Choosing N-representability conditions beyond P, Q and G: 10 electrons in 7 orbitals of the molecule O=C=C(O)OO

The molecule C₂H₂O₄ (SMILES O=C=C(O)OO, with its heavy atoms numbered from the left). Bond lengths in Å: C2–C3 1.33; C3–O4 1.37. We keep 10 electrons in 7 localized RHF/6-31G orbitals, and freeze the other 36. Filled in the mean field: 1 = σ(C3–O4), 2 = sp(O4), 3 = p(O1), 4 = p(O4), 5 = π(C2–C3). Empty: 6 = π*(C2–C3), 7 = σ*(C3–O4).

H = Σ h_pq E_pq + ½ Σ (pq|rs)(E_pq E_rs − δ_qr E_ps), where E_pq = a_p†a_q + b_p†b_q, and a and b annihilate up and down electrons. Our bounds are for this finite model, defined by these rounded integrals, with h_pq = h_qp, (pq|rs) = (qp|rs) = (rs|pq) and all others zero. Repulsion integrals under 12 were replaced by their mean field. All energies are in millihartree.
h11 = −5319, h22 = −4972, h33 = −2884, h44 = −4731, h55 = −3387, h66 = −2992, h77 = −4058, h12 = −305, h13 = 1, h14 = −7, h15 = 5, h17 = 502, h23 = 12, h25 = −31, h26 = −84, h27 = 108, h34 = 24, h35 = −35, h36 = −177, h45 = −100, h46 = −196, h56 = 260, h67 = 8
(11|11) = 808, (11|22) = 581, (11|33) = 190, (11|44) = 626, (11|55) = 392, (11|66) = 359, (11|77) = 717, (22|22) = 890, (22|33) = 160, (22|44) = 707, (22|55) = 266, (22|66) = 259, (22|77) = 548, (33|33) = 706, (33|44) = 164, (33|55) = 282, (33|66) = 388, (33|77) = 198, (44|44) = 755, (44|55) = 285, (44|66) = 275, (44|77) = 570, (55|55) = 481, (55|66) = 454, (55|77) = 416, (66|66) = 482, (66|77) = 381, (77|77) = 694
(12|12) = 36, (14|14) = 53, (15|15) = 17, (16|16) = 13, (17|17) = 186, (24|24) = 91, (27|27) = 40, (35|35) = 15, (36|36) = 77, (46|46) = 17, (47|47) = 26, (56|56) = 127, (57|57) = 21, (67|67) = 20
(11|12) = 32, (11|17) = −74, (11|27) = −55, (11|35) = −27, (11|36) = 52, (11|45) = 23, (11|46) = 36, (11|56) = −103, (22|12) = 31, (22|17) = −170, (22|26) = 37, (22|27) = 17, (22|35) = −12, (22|36) = 30, (22|46) = 73, (22|56) = −45, (33|17) = 21, (33|35) = 20, (33|36) = −138, (33|45) = −12, (33|46) = −25, (33|56) = 78, (44|12) = 29, (44|17) = −165, (44|26) = 23, (44|35) = −14, (44|36) = 34, (44|45) = 12, (44|46) = 75, (44|56) = −52, (55|17) = 80, (55|27) = −29, (55|36) = 62, (55|46) = −23, (55|56) = −29, (66|17) = 63, (66|27) = −24, (66|35) = 15, (66|36) = 31, (66|46) = −27, (66|56) = 25, (77|12) = 16, (77|17) = −30, (77|27) = −44, (77|35) = −28, (77|36) = 56, (77|45) = 19, (77|46) = 29, (77|56) = −110
(12|17) = −25, (12|27) = −28, (14|15) = 12, (14|24) = 37, (14|47) = −29, (14|67) = −14, (15|16) = −13, (15|57) = 18, (15|67) = −17, (16|57) = −15, (16|67) = 14, (17|26) = −13, (17|36) = 14, (17|46) = −37, (17|56) = −35, (24|26) = 16, (24|47) = −18, (27|56) = 13, (35|56) = 40, (45|56) = −18, (57|67) = −19

How cheaply can we bound the energy E of the lowest singlet to within 0.4? The variational 2-RDM (two-electron reduced density matrix) lower bound, or bootstrap, is a semidefinite program. Its unknowns are the one- and two-body moments (expectation values), and it minimizes ⟨H⟩ under conditions that the true state meets. The moments that it finds, the minimizer, need not be those of any state. They can be taken real, and averaged over spin rotations. We start with the sum rules ⟨N⟩ = 10, ⟨E_pq N⟩ = 10⟨E_pq⟩ and ⟨S²⟩ = 0, and with ⟨O†O⟩ ≥ 0 for every O that removes two electrons (the P condition), adds two (Q) or moves one (G). At each step we try further conditions, going on to larger ones, up to a limit, if none gains much. We shortlist them by their results, and from that list keep the cheapest that meets the target, or else the cheapest that gains at least three quarters as much as the best.

For orbital 1, say, α1 = a1†a1, β1 = b1†b1, α1′ = 1 − α1, n1 = E11, m1 = 2 − n1, S1 is its spin, and z1 and d1 project on zero and double occupation. A configuration lists the number of electrons in each orbital. The upper bound comes from a truncated configuration-interaction (CI) trial state, here multireference CISD (up to two electrons moved from 2222200 or 2222020), at −24804.385. Its main configurations, with their weights rounded down, are 2222200 96.1%, 2222020 2.1%, 0222202 0.65%, 2202220 0.26%, 1221211 0.15%, 1222111 0.13%. We build several such states with the help of full CI, which is affordable here, and pick one with a small error. Full CI also guides the search, by showing how much is left to gain. Numbers are computed in floating point unless they are called proved. Proved bounds are rounded outwards. Unproved energies and gains can be off by 1 in their last digit, as we round them so that they add up. Working uses the printed numbers, an expectation value given without working uses the unrounded moments, and a 0 may be a small number rounded.

Step 1. P, Q and G give −24806.521, which leaves a gap of 2.136. We show a few of the moments, rounded, in units of 10⁻⁵. We mostly pick ones that differ a lot from the trial state's, or that a test below depends on.
moment | meaning | trial state | minimizer
z1 | σ(C3–O4) empty | 678 | 748
m3n6 | holes in p(O1) times electrons in π*(C2–C3) | 1291 | 1407
m5n6 | holes in π(C2–C3) times electrons in π*(C2–C3) | 9238 | 9687
m5n7 | holes in π(C2–C3) times electrons in σ*(C3–O4) | 297 | 1023
n6n7 | electrons in π*(C2–C3) times electrons in σ*(C3–O4) | 445 | 1318
E71² | a pair from σ(C3–O4) to σ*(C3–O4) | −16304 | −17110
E51E76 | electrons from σ(C3–O4) to π(C2–C3) and from π*(C2–C3) to σ*(C3–O4) | 1580 | 2172
Against the trial state, the minimizer changes the terms of H that move no electrons by +3.48. Among the others, it saves most on moving a pair from σ(C3–O4) to σ*(C3–O4) (−1.50), then two electrons from σ(C3–O4) and π(C2–C3) to π*(C2–C3) and σ*(C3–O4) (−0.72), then a pair from π(C2–C3) to π*(C2–C3) (−0.67).
With K = n6 + n7 electrons excited, ⟨K(K − 1)⟩/⟨K⟩ would be 1 for double excitations alone. It is 1.00 in the trial state and 1.22 in the minimizer, whose excitations come in larger bunches.

Erdahl's T1 condition is ⟨O†O + OO†⟩ ≥ 0 for any sum O of products of three annihilators. The three-body terms cancel. T2 is like T1, but for products of a creator followed by two annihilators. The negative eigenvalues of the whole T1 matrix, over spin orbitals, add up to −1658 in those units, with most weight on products of the orbitals 567 (18%), 157 (17%), 566 (13%) and 177 (9%). Those of T2 add up to −14768, led by 6†17 (6%), 1†56 (5%), 5†56 (5%) and 5†57 (4%).

To find the numbered tests, we scan thousands of simple inequalities at the minimizer, and pick a few that it breaks, favouring short ones with a large estimated gain.

(1) This tests the amplitude for moving two electrons from σ(C3–O4) and π*(C2–C3) to π(C2–C3) and σ*(C3–O4) with the T2 operators u = b1†a1a7, v = b1†a5a6 and w = b5†a1a6, writing (u,v) for ⟨u†v + vu†⟩.
(u,u) = ⟨α1β1′α7 + α1′β1α7′⟩ = ⟨α1′ − α1′β1′ − α1′α7 + β1′α7⟩ = 922 − 748 − 921 + 813 = 66
(v,v) = ⟨β1′α5α6 + β1α5′α6′⟩ = ⟨α5′ − β1′α5′ + β1′α6 − α5′α6⟩ = 2460 − 194 + 208 − 2459 = 15
(w,w) = ⟨α1β5′α6 + α1′β5α6′⟩ = ⟨α1′ − α1′β5′ − α1′α6 + β5′α6⟩ = 922 − 194 − 210 + 2384 = 2902
(u,v) = ⟨a1†a7†a6a5⟩ = 1
(u,w) = ⟨−a7†b5†b1a6⟩ = −536
(v,w) = ⟨−a5†b5†b1a1⟩ = −235
For O = 5u + 3v + w, (O,O) = 25(66) + 9(15) + 2902 + 30(1) + 10(−536) + 6(−235) = −2053, which is impossible. The trial state gives 1283.

(2) X = n6 − m3 − m5, the electrons in p(O1), π(C2–C3) and π*(C2–C3) less 4, takes integer values, so X² ≥ X.
⟨X⟩ = ⟨n6 − m3 − m5⟩ = 6013 − 713 − 4920 = 380
⟨X²⟩ = ⟨m3 + m5 + n6 + 2 z3 + 2 z5 + 2 d6 + 2 m3m5 − 2 m3n6 − 2 m5n6⟩ = 713 + 4920 + 6013 + 2(288) + 2(2302) + 2(2724) + 2(128) − 2(1407) − 2(9687) = 342
⟨½X(X − 1)⟩ = ½(342) − ½(380) = −19, which is impossible. The trial state gives 48.

(3) X = α6 + β6 − α3′ − α4′ − α5′ takes integer values, so X(X − 1) ≥ 0.
⟨½X(X − 1)⟩ = ⟨α3′ + α4′ + α5′ + α3′α4′ + α3′α5′ − α3′α6 − α3′β6 + α4′α5′ − α4′α6 − α4′β6 − α5′α6 − α5′β6 + α6β6⟩ = 357 + 232 + 2460 + 2 + 3 − 356 − 347 + 42 − 224 − 98 − 2459 − 2384 + 2724 = −48, which is impossible. The trial state gives 35. Mixing in 48/83 ≈ 58% of the trial state would repair it, so alone it can close at most that much of the gap.

T2′ extends T2 by letting each of its two squares add its own single annihilators, on any of the same orbitals, to O. Braces limit O to some orbitals. Three sets in braces give the orbitals for each of O's three factors. We can ask that a few orbitals have a positive reduced density matrix, with only the electron numbers and spins that the other orbitals can complete. Its higher moments are new unknowns, shared with any other condition on those orbitals.
A condition's cost is its number of Lagrange multipliers: one for an equation or inequality, and r(r + 1)/2 for each spin block with r rows, which makes 3724 for P, Q and G. Its least eigenvalue is that of its matrix at the current minimizer, in the moments' units, with a row for each distinct product of operators. Its gain is the rise in the bound when we add it and solve again. A density matrix has a row for each allowed state. Higher moments are chosen to make the least eigenvalue as large as possible, even where kept conditions share them.
To search for good orbitals for a type of condition, we estimate the gains of many choices, solve with up to three of the most promising, and list the best. Other candidates may just take the orbitals of a numbered test. In all we solve with 16 conditions, and list 9.
condition | cost | least eigenvalue | gain
(3) alone | 1 | – | 0.033
(1) with any coefficients | 6 | −62 | 0.252
T1 on {3,5,6} | 37 | −18 | 0.004
density matrix of {3,5,6} | 91 | −2.4 | 0.022
T2 on {1,5}†{1,5}{6,7} | 172 | −76 | 0.289
density matrix of {1,5,6,7} | 507 | −14 | 1.297
T2′ on {1,6,7} | 606 | −54 | 0.027
T2 on {1,5,6}†{1,5}{1,6,7} | 681 | −115 | 0.481
T1 on {1,2,6}{1,5,7}{2,5,6,7} | 721 | −132 | 0.404
We keep the density matrix of {1,5,6,7}, and the gap falls to 0.839.

Step 2.
moment | meaning | trial state | minimizer
z4 | p(O4) empty | 33 | 63
m5n7 | holes in π(C2–C3) times electrons in σ*(C3–O4) | 297 | 497
n6n7 | electrons in π*(C2–C3) times electrons in σ*(C3–O4) | 445 | 734
S4·S6 | spin correlation of p(O4) and π*(C2–C3) | −180 | −213
E71² | a pair from σ(C3–O4) to σ*(C3–O4) | −16304 | −16534

The negative eigenvalues of T1 add up to −391, led by 566 (23%), 466 (18%), 366 (15%) and 177 (12%). Those of T2 add up to −4205, led by 5†56 (4%), 5†46 (4%), 6†17 (4%) and 5†57 (3%).

(4) This tests the amplitude for moving an electron from p(O4) to π(C2–C3) with the T2 operators u = b4†a4a6, v = b4†a4a5 and w = b5†a4a6.
(u,u) = ⟨α4β4′α6 + α4′β4α6′⟩ = ⟨α4′ − α4′β4′ − α4′α6 + β4′α6⟩ = 219 − 63 − 216 + 74 = 14
(v,v) = ⟨α4β4′α5 + α4′β4α5′⟩ = ⟨β4′ − α4′β4′ + α4′α5′ − β4′α5′⟩ = 219 − 63 + 22 − 39 = 139
(w,w) = ⟨α4β5′α6 + α4′β5α6′⟩ = ⟨α4′ − α4′β5′ − α4′α6 + β5′α6⟩ = 219 − 39 − 216 + 2295 = 2259
(u,v) = ⟨−a6†a5α4′ + a6†a5β4′⟩ = −1 + (−47) = −48
(u,w) = ⟨b5†b4α4′ − b5†b4α6⟩ = 33 − 275 = −242
(v,w) = ⟨−a6†b4†b5a5⟩ = 293
For O = 12u + 2v + w, (O,O) = 144(14) + 4(139) + 2259 + 48(−48) + 24(−242) + 4(293) = −2109, which is impossible. The trial state gives 266.

We solve with 11 conditions, and list 6.
condition | cost | least eigenvalue | gain
T2 on {4,5}†{4}{5,6} | 46 | −14 | 0.024
T1 on {3,4,5,6} | 220 | −22 | 0.014
density matrices of {2,4,6}, {3,4,6} and {4,5,6} | 273 | −2.3 | 0.034
density matrix of {3,4,5,6} | 507 | −2.4 | 0.111
T2 on {1,4,5}†{4,6}{1,4,5} | 681 | −16 | 0.031
T2 on {1,5,6}†{1,5}{1,6,7} | 681 | 17 | 0.000
The last addition has cut the gain of T2 on {1,5,6}†{1,5}{1,6,7} from 0.481 to 0.000. We keep the density matrix of {3,4,5,6}, and the gap falls to 0.728.

Step 3. The unit is now 10⁻⁴.
moment | meaning | trial state | minimizer
n6 | electrons in π*(C2–C3) | 575 | 592
n7 | electrons in σ*(C3–O4) | 190 | 201
n6n7 | electrons in π*(C2–C3) times electrons in σ*(C3–O4) | 44 | 64
E71 | an electron from σ(C3–O4) to σ*(C3–O4) | 85 | 73
E71² | a pair from σ(C3–O4) to σ*(C3–O4) | −1630 | −1651

The negative eigenvalues of T1 add up to −17, led by 177 (26%), 567 (19%), 566 (18%) and 477 (9%). Those of T2 add up to −297, led by 1†56 (5%), 5†56 (3%), 5†26 (3%) and 6†17 (3%).

We solve with 29 conditions, and list 12. From a long list like this one we also drop some at random, but never the best of all.
condition | cost | least eigenvalue | gain
density matrices of {1,2,3}, {1,2,4}, {1,2,5} and {1,3,5} | 364 | −0.10 | 0.008
T2′ on {1,3,5} | 606 | −0.33 | 0.001
T1 on {1,2,4,5,7} | 875 | −0.03 | 0.000
T1 on {1,2,7}{1,4,5}{2,4,5,6,7} | 1602 | −3.0 | 0.041
T2′ on {1,2,3,4,5}†{6,7}{5,6,7} | 1605 | −0.82 | 0.027
T1 on {1,2,5,7}{1,4,5,6,7}{2,4,5,6,7} | 2556 | −3.6 | 0.051
T1 on {1,2,4,5,6,7} | 2695 | −3.6 | 0.052
T2′ on {1,2,3,5} | 2928 | −0.68 | 0.002
T2 on {1,2,4,5,6}†{6,7}{1,2,4,7} | 3480 | −0.55 | 0.004
all of T1 | 6958 | −4.4 | 0.076
T2 on {1,2,4,5,6,7}†{5,6,7}{1,2,5,6,7} | 9486 | −2.0 | 0.027
T2 on {1,2,4,5,6,7} | 27531 | −4.9 | 0.174
We keep T2 on {1,2,4,5,6,7}, and the gap falls to 0.554.

Step 4.
moment | meaning | trial state | minimizer
m3 | holes in p(O1) | 66 | 71
n6 | electrons in π*(C2–C3) | 575 | 589
n7 | electrons in σ*(C3–O4) | 190 | 199
E63² | a pair from p(O1) to π*(C2–C3) | −1011 | −1046
E71² | a pair from σ(C3–O4) to σ*(C3–O4) | −1630 | −1648
Against the trial state, the minimizer changes the terms of H that move no electrons by +1.75. Among the others, it saves most on moving a pair from σ(C3–O4) to σ*(C3–O4) (−0.32), then a pair from p(O1) to π*(C2–C3) (−0.27), then an electron from σ(C3–O4) to σ*(C3–O4) (−0.27).

The negative eigenvalues of T1 add up to −3, led by 177 (32%), 277 (15%), 477 (15%) and 566 (14%). Those of T2 add up to −61, led by 5†56 (7%), 3†56 (4%), 6†67 (4%) and 5†57 (4%).

We solve with 6 conditions, and list 5.
condition | cost | least eigenvalue | gain
density matrix of {1,3,5,7} | 507 | −0.02 | 0.009
all of T1 | 6958 | −0.74 | 0.014
T2 on {1,2,3,4,5,6,7}†{1,4,5,6}{3,4,5,6,7} | 28504 | −1.3 | 0.034
T2′ on {1,2,4,5,6,7} | 30201 | −0.73 | 0.048
all of T2 | 69874 | −2.8 | 0.251
We keep all of T2, and the gap falls to 0.303.

These four additions cost 98419, and meet the target. Leaving out each addition in turn would lose 0.000, 0.000, 0.000 and 0.251. So T2 on {1,2,4,5,6,7}, the costliest that the target can spare, could now be dropped, which would save 27531 and leave a gap of 0.303. For comparison, P, Q and G would leave 1.131 with all of T1 at a cost of 6958, or 0.303 with all of T2′ at a cost of 74781.

For the conditions that we kept, the Lagrange multipliers write H as a constant plus terms with nonnegative expectation values (a sum-of-squares certificate, too long to print). Rounding them and the trial state, checking in exact arithmetic and rounding the result outwards proves −24804.689 ≤ E ≤ −24804.385.
Evaluating the certificate in the trial state shows where the remaining gap is, rounded so as to add up: 0.035 in Q, 0.001 in G, 0.001 in the density matrix of {1,5,6,7}, 0.002 in the density matrix of {3,4,5,6} and 0.264 in all of T2. The other conditions have under 0.001 each. Full CI gives −24804.665, so 0.280 of the gap is the trial state's own error.